The first gap of a non-separable two-dimensional optical lattice, without searching the zone

An atom in the infinite continuum has H = −(∂x² + ∂y²) + V, of period 2π in each coordinate, with

V = −1.5 C₁ − 2 C₂ + 0.4 C₃
C₁ = cos x
C₂ = cos y
C₃ = cos x cos y

All quantities are dimensionless, and Eₙ(k) is the nth Bloch level. Bound Δ = min E₂(k) − max E₁(k).

Bounds are rounded outwards (lower ones down, upper ones up). Percentages and bounds on Δ come from the printed numbers.

First compare with separable potentials. For factors in [−1, 1], a product falls short of 1 by at most the sum of their shortfalls, and is at most the mean of their squares. Both bounds are exact at the origin:

−1 + cos x + cos y ≤ C₃ ≤ 1/2 + (1/4) cos 2x + (1/4) cos 2y
V ≥ V₋ = −0.4 − 1.1 cos x − 1.6 cos y
V ≤ V₊ = 0.2 − 1.5 cos x + 0.1 cos 2x − 2 cos y + 0.1 cos 2y

Their bands are sums of one-dimensional bands, whose edges are periodic or antiperiodic levels. Leaving out the constants:

axis | V₋: band 1 starts above | V₋: band 2 starts above | V₊: band 1 ends below
x | −0.441 | 0.609 | −0.670
y | −0.779 | 0.625 | −1.033

So E₁ ≤ 0.2 − 0.67 − 1.033 = −1.503 and, exciting along x, E₂ ≥ −0.4 + 0.609 − 0.779 = −0.57. That proves Δ ≥ 0.933.

Next put walls at x, y = ±π. Every Bloch state is allowed by free (Neumann) walls, and every state within hard (Dirichlet) walls obeys any Bloch condition. So at all k, E₂ is at least the second free level N₂, and E₁ at most the first hard level D₁. The box's states separate by parity. Term by term V ≥ −(1.5×1 + 2×1 + 0.4×1) = −3.9, and subdividing the cell proves V ≥ v = −3.11.

The factor cosⁿ(x/2) vanishes on the walls, and has ⟨−∂x²⟩ = n²/(8n − 4) and ⟨cos hx⟩ = n!²/[(n − h)!(n + h)!]. The product with n = 2 and 3 has kinetic energy 1/3 + 9/20, and ⟨C₁⟩ = 2/3, ⟨C₂⟩ = 3/4 and ⟨C₃⟩ = 1/2. So D₁ ≤ −1.516, which with the bound from V₋ gives Δ ≥ 0.946.

N₂ is the least of the second all-even free level and the other parities' lowest ones. To see how one is bounded, take the lowest that is odd only in x.

function | kinetic energy t | mean square
f₁ = sin(x/2) | 0.25 | 1/2
f₂ = sin(x/2) cos y | 1.25 | 1/4
f₃ = sin(3x/2) | 2.25 | 1/2
f₄ = sin(3x/2) cos y | 3.25 | 1/4
f₅ = sin(x/2) cos 2y | 4.25 | 1/4
f₆ = sin(3x/2) cos 2y | 6.25 | 1/4

C₁f₁ = −(1/2) f₁ + (1/2) f₃
C₂f₁ = f₂
C₃f₁ = −(1/2) f₂ + (1/2) f₄
Vf₁ = 0.75 f₁ − 2.2 f₂ − 0.75 f₃ + 0.2 f₄
C₁f₂ = −(1/2) f₂ + (1/2) f₄
C₂f₂ = (1/2) f₁ + (1/2) f₅
C₃f₂ = −(1/4) f₁ + (1/4) f₃ − (1/4) f₅ + (1/4) f₆
Vf₂ = −1.1 f₁ + 0.75 f₂ + 0.1 f₃ − 0.75 f₄ − 1.1 f₅ + 0.1 f₆

Orthogonal to f₁ and f₂, H ≥ t + v ≥ 2.25 − 3.11 = −0.86. So E = −1.22 is a lower bound if the Schur complement of H − E on f₁ and f₂ is nonnegative. Each other function lowers that by at most the product of its couplings over t + v − E, which leaves 1/2 × [[a, b], [b, c]], with
a = 2.22 − 0.5625/0.36 − 0.02/1.36 ≥ 0.642
c = 1.61 − 0.01/0.36 − 0.28125/1.36 − 0.605/2.36 − 0.005/4.36 ≥ 1.117
|b| = |−1.1 + 0.075/0.36 + 0.075/1.36| ≤ 0.837
As a > 0 and ac ≥ b², this level is at least −1.22. That is no better than the −0.57 from V₋.

In large bases of sines and cosines, Ritz's method and a Schur complement, with V ≥ −3.11 on the omitted functions, give:

walls | first function | its energy | lowest level | second level
free | 1 | 0 | [−1.581, −1.580] | [0.306, 0.307]
free | sin(y/2) | 1.25 | [−0.094, −0.093] | –
free | sin(x/2) | 1 | [−0.45109, −0.45108] | –
free | sin(x/2) sin(y/2) | 2.35 | [1.206, 1.207] | –
hard | cos(x/2) cos(y/2) | −1.15 | [−1.55105, −1.55104] | –

So N₂ ≥ −0.45109, from the sin(x/2) level, D₁ ≤ −1.55104, and Δ ≥ 1.09995. Conversely, E₂ ≤ −0.45108 at k = (1/2, 0) and E₁ ≥ −1.55105 at (1/2, 1/2), so Δ ≤ 1.09997. Reflected in the walls, a box's states are Bloch states, and here the walls lose nothing within the precision. Smaller bases, with at least one function for each level, fall short of that upper bound on Δ as follows.

kinetic energy up to | free functions | N₂ ≥ | D₁ ≤ | Δ ≥ | relative shortfall | time
1 | 6 | −2.61 | −1.14 | −1.47 | 234% | 15 ms
2.5 | 13 | −1.07 | −1.52 | 0.45 | 59% | 29 ms
5 | 22 | −0.465 | −1.540 | 1.075 | 2.3% | 20 ms
10 | 39 | −0.45116 | −1.55096 | 1.09980 | 0.015% | 18 ms
20 | 71 | −0.45109 | −1.55104 | 1.09995 | 0.0018% | 21 ms

Moving one pair of walls to 0 and 2π gives N₂ ≥ −1.56 and D₁ ≤ −0.445 for x; N₂ ≥ −1.573 and D₁ ≤ −0.079 for y. Each of these fails to separate the bands.